Two-electron density-matrix bounds for alane (AlH₃) with Al–H at 2.3 Å, (6e, 7o)

The model geometry is planar D3h, with these bond lengths in Å: each Al–H 1.59. From there Al–H1, Al–H2 and Al–H3 are set to 2.3 Å, the pieces moving rigidly. H is the Coulomb Hamiltonian of 6 electrons in the 7 natural orbitals of a ¹A₁ CASSCF/cc-pVDZ solution, with 5 inner orbitals (3 a₁, 1 b₁, 1 b₂) kept full. This finite model is defined by its integrals in double precision, and its lower bounds say nothing about the continuum.

Orbitals (C2v labels; main atomic weights):
1 (a₁): σ(Al–H); Al 3s 68%, H 1s 32%
2 (a₁): σ(Al–H1); H1 1s 43%, Al 3p 34%
3 (b₂): σ(Al–H2, Al–H3); H2/H3 1s 65%, Al 3p 34%
4 (a₁): σ*(Al–H); H 1s 68%, Al 3s 32%
5 (a₁): σ*(Al–H1); Al 3p 60%, H1 1s 23%
6 (b₂): σ*(Al–H2, Al–H3); Al 3p 60%, H2/H3 1s 35%
7 (b₁): Al 3pπ

The determinant Φ with occupations |2220000⟩ lies at −243.4368 hartree. E is H's lowest singlet eigenvalue, in millihartree (mEh) from there, and −E will be called the correlation energy. How closely does each positivity condition bound E, and what does it forbid?

Energy bounds are rounded outwards (lower ones down, upper ones up). The gaps and percentages that follow come from the printed numbers, and are rounded down where marked ≥.

⟨H⟩ is linear in the one- and two-electron density matrices (the moments), so its minimum under conditions that every state obeys is a lower bound, here certified in interval arithmetic. The minimizing moments are called the optimum. With annihilators a, occupations n = a†a and their total N, ⟨B†B⟩ ≥ 0 for any linear combination B of monomials aa (D), a†a† (Q) or a†a (G). For aaa (T1) or a†aa (T2), the three-electron terms cancel in ⟨B†B + BB†⟩ ≥ 0. The moments are spin-invariant, and obey the sum rules ⟨X(N − 6)⟩ = ⟨XS_z⟩ = 0 for X = 1 or a†a. So the 6 electrons form 6 singlet and 9 triplet pairs, and the 8 holes 10 and 18. The 245 distinct moments fill blocks of these sizes.
operators | A₁ | A₂ | B₁ | B₂
D, Q, spin 0 | 14 | 2 | 4 | 8
D, Q, spin 1 | 7 | 2 | 4 | 8
G, spin 0 | 21 | 4 | 8 | 16
G, spin 1 | 21 | 4 | 8 | 16
T1, spin 1/2 | 40 | 16 | 20 | 36
T1, spin 3/2 | 8 | 8 | 7 | 12
T2, spin 1/2 | 124 | 48 | 61 | 110
T2, spin 3/2 | 48 | 24 | 27 | 48

H couples Φ by V = 77 mEh to a function with occupations |2022000⟩ that lies Δ = 462 above it, so those two alone reach about Δ/2 − √(V² + Δ²/4) = −12. Full CI (152 ¹A₁ functions) gives a state Ψ with the leading weights |2220000⟩ 0.829, |2022000⟩ 0.031, |2202000⟩ 0.031, |2111010⟩ 0.019, |1121100⟩ 0.016, |1211010⟩ 0.016 and occupations 1.934, 1.854, 1.854, 0.211, 0.066, 0.066, 0.014. Ψ proves E ≤ −102.148 and is numerically exact, so a lower bound's gap to that is its own slack. Among cheaper upper bounds, CISD (35 functions) gives −92.5, CISDT (80 functions) gives −94.9 and CISDTQ (130 functions) gives −101.89.

In the ladder, Pauli caps each spin orbital at one electron. An eigenvalue is the least value of a condition's mean square over B with coefficients of norm 1, and the last column has those below −10⁻⁵ of the next two conditions, at each optimum.
conditions | E ≥ | gap | gap over −E | seconds | eigenvalues
D | −1040 | 937.852 | 918% | 0.04 | Q −1.1, G −2.3
D+Pauli | −981 | 878.852 | 860% | 0.04 | Q −0.97, G −1.6
DQ | −218.8 | 116.652 | 114% | 0.05 | G −0.75, T1 −0.30
DG | −115.02 | 12.872 | 13% | 0.08 | Q −0.064, T1 −0.077
DQG | −112.12 | 9.972 | 9.8% | 0.1 | T1 −0.015, T2 −0.025
DQG+T1 | −106.06 | 3.912 | 3.8% | 0.2 | T2 −0.0065
DQG+T2 | −102.556 | 0.408 | 0.40% | 0.8 | T1 −0.00048
DQG+T1+T2 | −102.478 | 0.330 | 0.32% | 0.9 | –

D alone lets orbital 1 [σ(Al–H)] hold 2.64 electrons, and Pauli closes 6.3% of the D gap.

The D+Pauli optimum violates Q, for example on orbitals 1 [σ(Al–H)] and 2 [σ(Al–H1)]. Take B₁ = a†₂↑a†₂↓ and B₂ = a†₁↑a†₂↓.
rounded mean of | Ψ | D+Pauli
B₁†B₁ = (1−n₂↑)(1−n₂↓) = 1 − n₂↑ − n₂↓ + n₂↑n₂↓ | 0.051 | 0.012
B₂†B₂ = (1−n₁↑)(1−n₂↓) = 1 − n₁↑ − n₂↓ + n₁↑n₂↓ | 0.011 | −0.093
B₁†B₂ = −(1 − n₂↓)a†₁↑a₂↑ | 0.010 | −0.448
The last column's −0.093 for B₂ is already impossible, and the cross term makes it worse. For B = B₁ + B₂, ⟨B†B⟩ = 0.012 − 0.093 − 2×0.448 = −0.977, against 0.082 in Ψ. In all, Q closes 87% of the D+Pauli gap. Imposing this 2×2 block alone gives E ≥ −940, or 5.4% of the gain from Q. All of Q on these 2 orbitals gives E ≥ −873, or 14% of that gain.

The DQ optimum violates G, for example on orbitals 1 [σ(Al–H)], 2 [σ(Al–H1)], 4 [σ*(Al–H)] and 5 [σ*(Al–H1)]. Take B₁ = a†₄↑a₁↑ and B₂ = a†₂↑a₅↑.
rounded mean of | Ψ | DQ
B₁†B₁ = n₁↑(1−n₄↑) = n₁↑ − n₁↑n₄↑ | 0.878 | 0.498
B₂†B₂ = (1−n₂↑)n₅↑ = n₅↑ − n₂↑n₅↑ | 0.021 | 0.073
B₁†B₂ = a†₁↑a₄↑a†₂↑a₅↑ = a†₁↑a†₂↑a₅↑a₄↑ | −0.022 | −0.283
In the last column the cross term's size exceeds the Cauchy–Schwarz limit √(0.498×0.073) = 0.191. For B = B₁ + 2B₂, ⟨B†B⟩ = 0.498 + 4×0.073 − 4×0.283 = −0.342, against 0.874 in Ψ. In all, G closes 91% of the DQ gap. Imposing this 2×2 block alone gives E ≥ −216.6, or 2.1% of the gain from G. All of G on these 4 orbitals gives E ≥ −183.7, or 33% of that gain.

The DG optimum violates Q, for example on orbitals 2 [σ(Al–H1)], 3 [σ(Al–H2, Al–H3)] and 4 [σ*(Al–H)]. Take B₁ = a†₄↑a†₄↓, B₂ = a†₂↑a†₂↓ and B₃ = a†₃↑a†₃↓.
rounded mean of | Ψ | DG
B₁†B₁ = (1−n₄↑)(1−n₄↓) = 1 − n₄↑ − n₄↓ + n₄↑n₄↓ | 0.857 | 0.831
B₂†B₂ = (1−n₂↑)(1−n₂↓) = 1 − n₂↑ − n₂↓ + n₂↑n₂↓ | 0.051 | 0.054
B₃†B₃ = (1−n₃↑)(1−n₃↓) = 1 − n₃↑ − n₃↓ + n₃↑n₃↓ | 0.051 | 0.054
B₁†B₂ = a₄↓a₄↑a†₂↑a†₂↓ = a†₂↑a†₂↓a₄↓a₄↑ | −0.165 | −0.197
B₁†B₃ = a₄↓a₄↑a†₃↑a†₃↓ = a†₃↑a†₃↓a₄↓a₄↑ | −0.165 | −0.197
B₂†B₃ = a₂↓a₂↑a†₃↑a†₃↓ = a†₃↑a†₃↓a₂↓a₂↑ | 0.025 | −0.021
For B = B₁ + 2B₂ + 2B₃, the last column gives ⟨B†B⟩ = 0.831 + 4×0.054 + 4×0.054 − 4×0.197 − 4×0.197 − 8×0.021 = −0.481, against 0.145 in Ψ. In all, Q closes 23% of the DG gap. Imposing this 3×3 block alone gives E ≥ −114.75, or 9.3% of the gain from Q. All of Q on these 3 orbitals gives E ≥ −114.75, or 9.3% of that gain.

The DQG optimum violates T1, for example on orbitals 2 [σ(Al–H1)], 3 [σ(Al–H2, Al–H3)] and 4 [σ*(Al–H)]. For B = a₄↓a₃↑a₂↑ (braces are anticommutators), {B†, B} = n₂↑n₃↑n₄↓ + (1−n₂↑)(1−n₃↑)(1−n₄↓) = 1 − n₂↑ − n₃↑ − n₄↓ + n₂↑n₃↑ + n₂↑n₄↓ + n₃↑n₄↓ has the mean 0.009 in Ψ, but −0.004 in that optimum. In all, T1 closes 61% of the DQG gap. Imposing this inequality alone gives E ≥ −112.10, or 0.3% of the gain from T1. All of T1 on these 3 orbitals gives E ≥ −112.05, or 1.2% of that gain.

The DQG optimum violates T2, for example on orbitals 2 [σ(Al–H1)], 3 [σ(Al–H2, Al–H3)], 4 [σ*(Al–H)] and 7 [Al 3pπ]. Take B₁ = a†₇↓a₃↓a₃↑, B₂ = a†₇↓a₂↓a₂↑ and B₃ = a†₇↓a₄↓a₄↑.
rounded mean of | Ψ | DQG
{B₁†, B₁} = n₃↑n₃↓(1−n₇↓) + (1−n₃↑)(1−n₃↓)n₇↓ = n₇↓ + n₃↑n₃↓ − n₃↑n₇↓ − n₃↓n₇↓ | 0.900 | 0.904
{B₂†, B₂} = n₂↑n₂↓(1−n₇↓) + (1−n₂↑)(1−n₂↓)n₇↓ | 0.900 | 0.904
{B₃†, B₃} = n₄↑n₄↓(1−n₇↓) + (1−n₄↑)(1−n₄↓)n₇↓ | 0.074 | 0.061
{B₁†, B₂} = [(1−n₇↓) + n₇↓]a†₃↑a†₃↓a₂↓a₂↑ = a†₃↑a†₃↓a₂↓a₂↑ | 0.025 | 0.030
{B₁†, B₃} = [(1−n₇↓) + n₇↓]a†₃↑a†₃↓a₄↓a₄↑ = a†₃↑a†₃↓a₄↓a₄↑ | −0.165 | −0.188
{B₂†, B₃} = [(1−n₇↓) + n₇↓]a†₂↑a†₂↓a₄↓a₄↑ = a†₂↑a†₂↓a₄↓a₄↑ | −0.165 | −0.188
For B = B₁ + B₂ + 4B₃, the last column gives ⟨B†B + BB†⟩ = 0.904 + 0.904 + 16×0.061 + 2×0.030 − 8×0.188 − 8×0.188 = −0.164, against 0.394 in Ψ. In all, T2 closes 96% of the DQG gap. Imposing this 3×3 block alone gives E ≥ −111.84, or 2.9% of the gain from T2. All of T2 on these 4 orbitals gives E ≥ −111.59, or 5.5% of that gain.

The DQG+T1 optimum violates T2, for example on orbitals 1 [σ(Al–H)], 4 [σ*(Al–H)], 5 [σ*(Al–H1)] and 6 [σ*(Al–H2, Al–H3)]. Take B₁ = a†₁↓a₄↑a₁↑, B₂ = a†₆↓a₆↑a₄↑ and B₃ = a†₅↓a₅↑a₄↑.
rounded mean of | Ψ | DQG+T1
{B₁†, B₁} = n₁↑(1−n₁↓)n₄↑ + (1−n₁↑)n₁↓(1−n₄↑) = n₁↓ − n₁↑n₁↓ + n₁↑n₄↑ − n₁↓n₄↑ | 0.0130 | 0.0078
{B₂†, B₂} = n₄↑n₆↑(1−n₆↓) + (1−n₄↑)(1−n₆↑)n₆↓ | 0.0047 | 0.0031
{B₃†, B₃} = n₄↑n₅↑(1−n₅↓) + (1−n₄↑)(1−n₅↑)n₅↓ | 0.0047 | 0.0031
{B₁†, B₂} = −[n₄↑ + (1−n₄↑)]a†₁↑a†₆↓a₆↑a₁↓ = −a†₁↑a†₆↓a₆↑a₁↓ | −0.0022 | −0.0034
{B₁†, B₃} = −[n₄↑ + (1−n₄↑)]a†₁↑a†₅↓a₅↑a₁↓ = −a†₁↑a†₅↓a₅↑a₁↓ | −0.0022 | −0.0034
{B₂†, B₃} = [n₄↑ + (1−n₄↑)]a†₅↓a†₆↑a₆↓a₅↑ = a†₅↓a†₆↑a₆↓a₅↑ | −0.0031 | −0.0016
For B = B₁ + B₂ + B₃, the last column gives ⟨B†B + BB†⟩ = 0.0078 + 0.0031 + 0.0031 − 2×0.0034 − 2×0.0034 − 2×0.0016 = −0.0028, against 0.0074 in Ψ. In all, T2 closes 92% of the DQG+T1 gap. Imposing this 3×3 block alone gives E ≥ −106.01, or 1.4% of the gain from T2. All of T2 on these 4 orbitals gives E ≥ −105.88, or 5.0% of that gain.

The optima's moments, here and above, are uncertified. In this selection, n with no arrow counts both spins, and S is an orbital's spin.
rounded mean of | Ψ | DQG+T1+T2 | DQG+T1 | DQG | DQ
n₁ | 1.934 | 1.933 | 1.929 | 1.920 | 1.511
n₂, n₃ | 1.854 | 1.853 | 1.842 | 1.838 | 1.352
n₄ | 0.211 | 0.213 | 0.227 | 0.227 | 0.828
n₅, n₆ | 0.066 | 0.067 | 0.067 | 0.072 | 0.278
n₇ | 0.014 | 0.015 | 0.028 | 0.032 | 0.401
a†₄↑a†₄↓a₂↓a₂↑ | −0.165 | −0.166 | −0.172 | −0.188 | −0.193
a†₅↑a†₅↓a₂↓a₂↑ | −0.076 | −0.077 | −0.077 | −0.085 | −0.101
a†₇↑a†₇↓a₁↓a₁↑ | −0.074 | −0.075 | −0.099 | −0.115 | −0.195
S₄·S₅ | −0.026 | −0.026 | −0.026 | −0.028 | 0.076
S₂·S₃ | −0.017 | −0.017 | −0.018 | −0.022 | −0.099

So −102.478 ≤ E ≤ −102.148. CISD provably holds at least 92.5/112.12 ≥ 82.5% of the correlation energy by DQG, and 92.5/102.478 ≥ 90.2% by DQG+T1+T2.